Effective mass along ∇x from the ground state's density, in a simple cubic lattice with space group Pm3̄n

In the infinite continuum, H = −∇² + (∇²√ρ)/√ρ has ground state √ρ, where

ρ = 1 + 0.08 C₁ − 0.25 C₂
C₁ = cos 2x cos y − cos 2x cos z + cyclic
C₂ = cos 2x cos y cos z + cyclic

For small k along ∇x the lowest band is φ|k|². Bound φ = m/m*, which is also a mean-field condensate's superfluid fraction at this density. “+ cyclic” adds the two images, under x → y → z → x, of all the terms before it in its sum.

Bounds are rounded outwards (lower ones down, upper ones up). Percentages come from the printed numbers.

For periodic u, the state √ρ exp(iκ(x + u)) has energy κ²J, where J = ⟨ρ|∇(x + u)|²⟩ is a mean over the cell. The best u is exact to order κ², so φ = min J. Subdividing the cell proves 0.24 ≤ ρ ≤ 1.38, so φ ≥ 0.24. By Cauchy–Schwarz, any conserved current also gives a lower bound. A uniform one gives φ ≥ 1/⟨1/ρ⟩ ≥ 0.95, and straight streamlines (Leggett) the mean of each line's harmonic mean, φ ≥ 0.96. At fixed x, ρ averages to 1, so no u(x) improves on φ ≤ 1.

Any u has a residual r = ∇·ρ∇(x + u), and correcting it would lower J by exactly ⟨r (−∇·ρ∇)⁻¹ r⟩. Replacing ρ there by its extremes puts the minimum between J − R/0.24 and J − R/1.38, where R = ⟨r (−∇²)⁻¹ r⟩. These 33 waves are needed, with −∇²f = tf:

wave | t | mean square
f₁ = sin 2x cos y − sin 2x cos z | 5 | 1/2
f₂ = sin x cos 2y − sin x cos 2z | 5 | 1/2
f₃ = sin 2x cos y cos z | 6 | 1/8
f₄ = sin x cos 2y cos z + sin x cos y cos 2z | 6 | 1/4
f₅ = sin x cos y + sin x cos z | 2 | 1/2
f₆ = sin 2x | 4 | 1/2
f₇ = sin 2x cos 2y + sin 2x cos 2z | 8 | 1/2
f₈ = sin 2x cos 2y cos z − sin 2x cos y cos 2z | 9 | 1/4
f₉ = sin 3x cos y + sin 3x cos z | 10 | 1/2
f₁₀ = sin x cos 3y + sin x cos 3z | 10 | 1/2
f₁₁ = sin x cos 3y cos z − sin x cos y cos 3z | 11 | 1/4
f₁₂ = sin 2x cos 2y cos 2z | 12 | 1/8
f₁₃ = sin 3x cos 2y − sin 3x cos 2z | 13 | 1/2
f₁₄ = sin 2x cos 3y − sin 2x cos 3z | 13 | 1/2
f₁₅ = sin 3x cos 2y cos z + sin 3x cos y cos 2z | 14 | 1/4
f₁₆ = sin 2x cos 3y cos z + sin 2x cos y cos 3z | 14 | 1/4
f₁₇ = sin x cos 3y cos 2z + sin x cos 2y cos 3z | 14 | 1/4
f₁₈ = sin 4x | 16 | 1/2
f₁₉ = sin 4x cos y − sin 4x cos z | 17 | 1/2
f₂₀ = sin 2x cos 3y cos 2z − sin 2x cos 2y cos 3z | 17 | 1/4
f₂₁ = sin x cos 4y − sin x cos 4z | 17 | 1/2
f₂₂ = sin 4x cos y cos z | 18 | 1/8
f₂₃ = sin 3x cos 3y + sin 3x cos 3z | 18 | 1/2
f₂₄ = sin 3x cos 3y cos z − sin 3x cos y cos 3z | 19 | 1/4
f₂₅ = sin 4x cos 2y + sin 4x cos 2z | 20 | 1/2
f₂₆ = sin 2x cos 4y + sin 2x cos 4z | 20 | 1/2
f₂₇ = sin 4x cos 2y cos z − sin 4x cos y cos 2z | 21 | 1/4
f₂₈ = sin 2x cos 4y cos z − sin 2x cos y cos 4z | 21 | 1/4
f₂₉ = sin x cos 4y cos 2z − sin x cos 2y cos 4z | 21 | 1/4
f₃₀ = sin 3x cos 3y cos 2z + sin 3x cos 2y cos 3z | 22 | 1/4
f₃₁ = sin 2x cos 3y cos 3z | 22 | 1/8
f₃₂ = sin 4x cos 2y cos 2z | 24 | 1/8
f₃₃ = sin 2x cos 4y cos 2z + sin 2x cos 2y cos 4z | 24 | 1/4

∇x·∇C₁ = −2 f₁ + f₂ and ∇x·∇C₂ = −2 f₃ − f₄. So u = 0 has r = −0.16 f₁ + 0.08 f₂ + 0.5 f₃ + 0.25 f₄ and R = 0.16²×(1/2)/5 + 0.08²×(1/2)/5 + 0.5²×(1/8)/6 + 0.25²×(1/4)/6 ≈ 0.01101, giving 0.954 ≤ φ ≤ 0.993, which gains nothing from below. Next vary u in f₁, f₃ and f₄.

−∇·(C₁∇f₁) = 3 f₃ + (3/2) f₄ − (1/4) f₅ − 2 f₇ − (5/4) f₉ − (5/4) f₁₀ − 6 f₁₂ + (7/2) f₁₅ + (7/2) f₁₆ + 4 f₁₈ − 9 f₂₂ − (9/4) f₂₃ + (5/2) f₂₅
−∇·(C₂∇f₁) = −(1/2) f₂ + (5/4) f₁₁ − (3/2) f₁₃ − 2 f₁₉ + (9/4) f₂₄ + (5/2) f₂₇
−∇·(C₁∇f₃) = (3/4) f₁ − (5/4) f₈ − (3/2) f₁₁ + (7/4) f₁₄ − (9/4) f₁₉ + (9/4) f₂₀ − (5/2) f₂₄ + (11/4) f₂₇
−∇·(C₂∇f₃) = (3/8) f₄ + (1/8) f₅ + (5/8) f₉ + (5/8) f₁₀ + (7/8) f₁₅ + (7/8) f₁₇ + f₁₈ + (9/8) f₂₃ + (5/4) f₂₅ + (11/8) f₃₀ + (3/2) f₃₂
−∇·(C₁∇f₄) = (3/4) f₁ + (5/4) f₈ − (3/2) f₁₁ − (7/4) f₁₃ − (9/4) f₂₀ + (9/4) f₂₁ + (5/2) f₂₄ − (11/4) f₂₈ + (11/4) f₂₉
−∇·(C₂∇f₄) = (3/4) f₃ − (3/8) f₄ − (1/8) f₅ + (1/2) f₆ + (1/2) f₇ + (5/8) f₉ − (5/8) f₁₀ + (7/8) f₁₅ + (7/4) f₁₆ − (7/8) f₁₇ + (9/8) f₂₃ + (5/4) f₂₆ + (11/8) f₃₀ + (11/4) f₃₁ + (3/2) f₃₃

With coefficients c₁, c₃ and c₄, J = 1 + 0.16 c₁ − 0.125 c₃ − 0.125 c₄ + 2.5 c₁² + 0.06 c₁c₃ + 0.06 c₁c₄ + 0.75 c₃² − 0.046875 c₃c₄ + 1.5234375 c₄². Near its minimum, u = −0.034 f₁ + 0.086 f₃ + 0.043 f₄ has J ≈ 0.98925 and
r = 0.00226 f₁ + 0.08425 f₂ + 0.0002225 f₃ + 0.00011125 f₄ + 0.00066375 f₅ + 0.005375 f₆ − 0.000065 f₇ + 0.0043 f₈ + 0.01675625 f₉ + 0.00331875 f₁₀ + 0.004855 f₁₁ − 0.01632 f₁₂ + 0.01877 f₁₃ − 0.01204 f₁₄ + 0.03773875 f₁₅ + 0.0283325 f₁₆ + 0.00940625 f₁₇ + 0.03238 f₁₈ + 0.03248 f₁₉ − 0.00774 f₂₀ − 0.00774 f₂₁ − 0.02448 f₂₂ + 0.03016125 f₂₃ − 0.010525 f₂₄ + 0.033675 f₂₅ + 0.0134375 f₂₆ − 0.04017 f₂₇ + 0.00946 f₂₈ − 0.00946 f₂₉ + 0.04434375 f₃₀ + 0.0295625 f₃₁ + 0.03225 f₃₂ + 0.016125 f₃₃.
Then R ≈ 0.000980 (its largest parts being 72% from f₂, 3.3% from f₁₈ and 3.2% from f₁₉), so 0.9851 ≤ φ ≤ 0.9886. The best u has the symmetry of ∇x·∇ρ, and all such waves up to a cutoff give:

symmetrized waves in u | J ≤ | φ ≥ | φ ≤ | width/(1 − φ) | time
6 with t ≤ 6 | 0.98854 | 0.98738 | 0.98834 | 8.1% | 9 ms
14 with t ≤ 13 | 0.98850 | 0.98746 | 0.98832 | 7.3% | 1 ms
32 with t ≤ 22 | 0.988221 | 0.988103 | 0.988201 | 0.83% | 2 ms
72 with t ≤ 40 | 0.988191 | 0.988171 | 0.988188 | 0.14% | 10 ms
160 with t ≤ 68 | 0.9881848 | 0.9881832 | 0.9881845 | 0.011% | 12 ms
357 with t ≤ 117 | 0.98818424 | 0.98818418 | 0.98818423 | 0.00042% | 25 ms

So 1.01195705 ≤ m*/m ≤ 1.01195711. Second order in ρ − 1 gives 1 − 0.01101, which is provably too high, by about 6.8% of 1 − φ.

Changing the modulation gives:

ρ | second order | certified φ
1 + 0.04 C₁ − 0.125 C₂ | 0.9972 | [0.9971, 0.9972]
1 − 0.04 C₁ + 0.125 C₂ | 0.9972 | [0.9972, 0.9973]
1 − 0.25 C₂ | 0.9922 | [0.9918, 0.9919]
1 + 0.08 C₁ | 0.9968 | [0.9967, 0.9968]